Is there a gap in a chain of 3 species with biased exchange?

Each site of an infinite chain has the states |0⟩, |1⟩, |2⟩, and H = Σhᵢ, where hᵢ acts on 2 consecutive sites as 2P₁ + P₂ + 2P₃, with orthogonal projectors on
P₁: 3|01⟩ − |10⟩
P₂: 2|02⟩ − 3|20⟩
P₃: |12⟩ − 2|21⟩
Bound Δ, the infimum of the positive spectrum over all finite defects and domain walls between zero-energy states.

All bounds are rounded outwards (lower ones down, upper ones up). The factor after “at least” comes from the printed bounds, and is rounded down.

The moves conserve the counts N(1) and N(2). Up to period 3, the repeating patterns on which no term acts are 0, 1 and 2.

Upper bounds. H maps a finite defect in such patterns only to other shapes and positions of it, and any positive level among these is at least Δ (z is the Bloch phase per step, tried at ±1). A search of hundreds of defects for low levels gave these examples:
- …000 1 000… only hops, in steps of 1. On it 5H = 10 − 3z − 3z⁻¹. At z = 1 this is 4/5.
- …111 2 111… only hops, in steps of 1. On it 5H = 10 − 4z − 4z⁻¹. At z = 1 this is 2/5.
- …000 2 000… only hops, in steps of 1. On it 13H = 13 − 6z − 6z⁻¹. At z = 1 this is 1/13.

On 3 sites, h₁+h₂ splits the strings on which it acts into connected classes:
001 010 100 (and 1 more with this spectrum): [[9,−3,0], [−3,10,−3], [0,−3,1]]/5, eigenvalues 0, 7/5, 13/5
002 020 200 (and 1 more with this spectrum): [[4,−6,0], [−6,13,−6], [0,−6,9]]/13, eigenvalues 0, 7/13, 19/13
012 021 102 120 201 210: [[143,−52,−39,0,0,0], [−52,124,0,0,−30,0], [−39,0,33,−30,0,0], [0,0,−30,71,0,−52], [0,−30,0,0,162,−39], [0,0,0,−52,−39,117]]/65, eigenvalues 0, 0.745, 1.22, 2.07, 2.75, …
112 121 211 (and 1 more with this spectrum): [[2,−4,0], [−4,10,−4], [0,−4,8]]/5, eigenvalues 0, 6/5, 14/5

Lower bounds. Let εₘ be the least nonzero level of m consecutive terms with open ends. Terms more than 1 apart commute, so their products are ≥ 0, and ‖h‖ ≤ 2. Squaring the block and adding its translates, as Knabe did, then gives Δ ≥ (mεₘ − 2)/(m − 1), which no length below makes positive. A semidefinite program also finds a γ for which H² − γH splits into positive m-term pieces and positive distant products, so Δ ≥ γ.
m | largest matrix | εₘ ≥ | in the class of | unknowns in the program | γ | seconds
2 | 6 | 7/13 | 002 | 3 | 0.0769230 | 0.02
3 | 12 | 0.3472 | 0002 | – | not run | <0.01
4 | 30 | 0.2532 | 00002 | – | not run | 0.01
5 | 90 | 0.2005 | 000002 | – | not run | 0.04
6 | 210 | 0.1683 | 0000002 | – | not run | 0.1

A short certificate, checked exactly, is M = {h₁,h₂} + ΣᵢΣ_P aᵢ(P) g(P) Pᵢ ≥ 0, where h = Σg(P) P:
projector | g | a₁, a₂ | g − Σa
P₁ | 2 | 3/2, 11/26 | 1/13
P₂ | 1 | 6/13, 6/13 | 1/13
P₃ | 2 | 1, 12/13 | 1/13
The anticommutators have total weight 1 at distance 1, as in H², and farther terms commute and have products ≥ 0. So the translates of M add up to at most H² − (1/13)H, and Δ ≥ 1/13. On each class of connected states on which a term acts, M is
001 010 100 (and 1 more with this spectrum): [[495,−867,234], [−867,2278,−663], [234,−663,195]]/650, eigenvalues 0, 0.231, 4.34
002 020 200 (and 1 more with this spectrum): [[24,−60,36], [−60,150,−90], [36,−90,54]]/169, eigenvalues 0 (×2), 228/169
012 021 102 120 201 210: eigenvalues 0, 0.0915, 0.299, 2.53, 4.67, …
112 121 211 (and 1 more with this spectrum): [[120,−344,208], [−344,1026,−676], [208,−676,520]]/325, characteristic polynomial x(8125x² − 41650x + 7728), eigenvalues 0, 0.193, 4.93

The certificate meets the last defect's level, so Δ = 1/13 exactly. The level ε₆ exceeds Δ by a factor of at least 2.1.